Concavity in a coupling for the transverse-field Ising model on a graph of five sites and eight bonds

The bonds ⟨ij⟩ are 1–2, 1–3, 2–3, 2–4, 2–5, 3–4, 3–5, 4–5. With Pauli matrices, H = Σ J ZᵢZⱼ − Σ h Xᵢ. Bound the lowest eigenvalue E(h) over the whole range given, and at its midpoint the ground-state mean O of dH/dh, which is −Σ Xᵢ.
  (a) J = 1 on 1–2, 1–3 and −1 elsewhere; 2 ≤ h ≤ 6
  (b) J = −1; 2 ≤ h ≤ 4
  (c) J = −2 on 1–2, 1–3, 2 on 2–3, 4–5 and −3 elsewhere; 1 ≤ h ≤ 3

Bounds are rounded outwards (lower ones down, upper ones up). Percentages come from the rounded numbers as printed.

(a) No off-diagonal element is positive, so by Perron–Frobenius some ground state is nonnegative and has every symmetry. Up to the site permutations (2 3) and (4 5), and flipping all spins, the amplitudes (with their weights) are ψ₁ on ↑↑↑↑↑ (2), ψ₂ on ↓↑↑↑↑ (2), ψ₃ on ↑↓↑↑↑ (4), ψ₄ on ↑↑↑↓↑ (4), ψ₅ on ↓↓↑↑↑ (4), ψ₆ on ↓↑↑↓↑ (4), ψ₇ on ↑↓↓↑↑ (2), ψ₈ on ↑↓↑↓↑ (8), ψ₉ on ↑↑↑↓↓ (2). The weight w counts the configurations that share an amplitude. H is symmetric for the squared norm Σ wψ², and ⟨H⟩ = Σ wψ(Hψ)/Σ wψ². On the amplitudes, H acts as
  (Hψ)₁ = −4ψ₁ − hψ₂ − 2hψ₃ − 2hψ₄
  (Hψ)₂ = −hψ₁ − 8ψ₂ − 2hψ₅ − 2hψ₆
  (Hψ)₃ = −hψ₁ − hψ₅ − hψ₇ − 2hψ₈
  (Hψ)₄ = −hψ₁ + 2ψ₄ − hψ₆ − 2hψ₈ − hψ₉
  (Hψ)₅ = −hψ₂ − hψ₃ − 2hψ₈ − hψ₉
  (Hψ)₆ = −hψ₂ − hψ₄ − 2ψ₆ − hψ₇ − 2hψ₈
  (Hψ)₇ = −2hψ₃ − 2hψ₆ − hψ₉
  (Hψ)₈ = −hψ₃ − hψ₄ − hψ₅ − hψ₆ + (2 − h)ψ₈
  (Hψ)₉ = −2hψ₄ − 2hψ₅ − hψ₇ + 4ψ₉

For any positive ψ, the lowest level is a weighted average of the entry-by-entry ratios Hψ/ψ, as the overlap of ψ with that nonnegative ground state shows. So the least ratio is a lower bound (Barta). Barta's bound at the two ends:
  at h = 2, ψ = (30, 60, 15, 13, 19, 23, 15, 12, 10) gives Hψ = (−352, −708, −176, −148, −218, −270, −172, −140, −118) and E ≥ −59/5 = −11.8
  at h = 6, ψ = (48, 58, 40, 37, 41, 44, 40, 37, 34) gives Hψ = (−1464, −1772, −1218, −1126, −1236, −1342, −1212, −1120, −1040) and E ≥ −520/17 ≥ −30.59
A minimum of linear functions is concave, so in between E lies above the chord through these bounds: E ≥ −2.405 − 4.6975h.

The trial state (11, 14, 8, 7, 8, 9, 8, 7, 6) gives
  E ≤ [−968 − 3136 + 392 − 648 + 784 + 288 + (−968 − 1260 − 1312 − 1120 − 1344 − 1548 − 640 − 2184 − 456)h]/(242 + 392 + 256 + 196 + 256 + 324 + 128 + 392 + 72) = (−3288 − 10832h)/2258,
so −21.195 ≤ E(4) ≤ −20.64. The midpoint's ground state is a trial state at both ends, so E(midpoint ± s) ≤ E(midpoint) ± sO. Thus (−30.59 + 20.64)/2 ≤ O ≤ (−20.64 + 11.8)/2, or −4.975 ≤ O ≤ −4.420. Numerically (uncertified) E(4) ≈ −20.654 and O ≈ −4.789, so the range is 12% of |O|.

(b) Now
  (Hψ)₁ = −8ψ₁ − hψ₂ − 2hψ₃ − 2hψ₄
  (Hψ)₂ = −hψ₁ − 4ψ₂ − 2hψ₅ − 2hψ₆
  (Hψ)₃ = −hψ₁ − hψ₅ − hψ₇ − 2hψ₈
  (Hψ)₄ = −hψ₁ − 2ψ₄ − hψ₆ − 2hψ₈ − hψ₉
  (Hψ)₅ = −hψ₂ − hψ₃ − 2hψ₈ − hψ₉
  (Hψ)₆ = −hψ₂ − hψ₄ + 2ψ₆ − hψ₇ − 2hψ₈
  (Hψ)₇ = −2hψ₃ − 2hψ₆ + 4ψ₇ − hψ₉
  (Hψ)₈ = −hψ₃ − hψ₄ − hψ₅ − hψ₆ + (2 − h)ψ₈
  (Hψ)₉ = −2hψ₄ − 2hψ₅ − hψ₇

Barta's bound at the two ends:
  at h = 2, ψ = (60, 30, 19, 23, 15, 13, 10, 12, 15) gives Hψ = (−708, −352, −218, −270, −176, −148, −118, −140, −172) and E ≥ −59/5 = −11.8
  at h = 4, ψ = (56, 42, 32, 36, 31, 28, 25, 27, 31) gives Hψ = (−1160, −864, −664, −748, −636, −572, −504, −562, −636) and E ≥ −562/27 ≥ −20.82
The chord gives E ≥ −2.78 − 4.51h.

The trial state (14, 9, 6, 8, 6, 5, 4, 5, 6) gives
  E ≤ [−3136 − 648 − 512 + 200 + 128 + 400 + (−1036 − 648 − 816 − 1120 − 744 − 620 − 224 − 1200 − 384)h]/(392 + 162 + 144 + 256 + 144 + 100 + 32 + 200 + 72) = (−3568 − 6792h)/1502,
so −16.310 ≤ E(3) ≤ −15.94. The ends then give (−20.82 + 15.94) ≤ O ≤ (−15.94 + 11.8), or −4.880 ≤ O ≤ −4.140. Numerically E(3) ≈ −15.961 and O ≈ −4.555, so the range is 16% of |O|.

(c) Now
  (Hψ)₁ = −12ψ₁ − hψ₂ − 2hψ₃ − 2hψ₄
  (Hψ)₂ = −hψ₁ − 4ψ₂ − 2hψ₅ − 2hψ₆
  (Hψ)₃ = −hψ₁ − hψ₅ − hψ₇ − 2hψ₈
  (Hψ)₄ = −hψ₁ − 4ψ₄ − hψ₆ − 2hψ₈ − hψ₉
  (Hψ)₅ = −hψ₂ − hψ₃ − 2hψ₈ − hψ₉
  (Hψ)₆ = −hψ₂ − hψ₄ + 4ψ₆ − hψ₇ − 2hψ₈
  (Hψ)₇ = −2hψ₃ − 2hψ₆ + 20ψ₇ − hψ₉
  (Hψ)₈ = −hψ₃ − hψ₄ − hψ₅ − hψ₆ + (−4 − h)ψ₈
  (Hψ)₉ = −2hψ₄ − 2hψ₅ − hψ₇ + 12ψ₉

Barta's bound at the two ends:
  at h = 1, ψ = (43, 6, 4, 6, 2, 2, 1, 2, 1) gives Hψ = (−542, −75, −50, −74, −15, −9, 7, −24, −5) and E ≥ −542/43 ≥ −12.61
  at h = 3, ψ = (56, 25, 20, 25, 16, 13, 6, 20, 9) gives Hψ = (−1017, −442, −354, −454, −282, −236, −105, −362, −156) and E ≥ −1017/56 ≥ −18.17
The chord gives E ≥ −9.83 − 2.78h.

The trial state (15, 4, 3, 4, 2, 2, 1, 3, 1) gives
  E ≤ [−5400 − 128 − 256 + 64 + 40 − 288 + 24 + (−540 − 184 − 288 − 384 − 112 − 120 − 22 − 336 − 26)h]/(450 + 32 + 36 + 64 + 16 + 16 + 2 + 72 + 2) = (−5944 − 2012h)/690,
so −15.390 ≤ E(2) ≤ −14.44. The ends then give (−18.17 + 14.44) ≤ O ≤ (−14.44 + 12.61), or −3.730 ≤ O ≤ −1.830. Numerically E(2) ≈ −14.516 and O ≈ −2.818, so the range is 67% of |O|.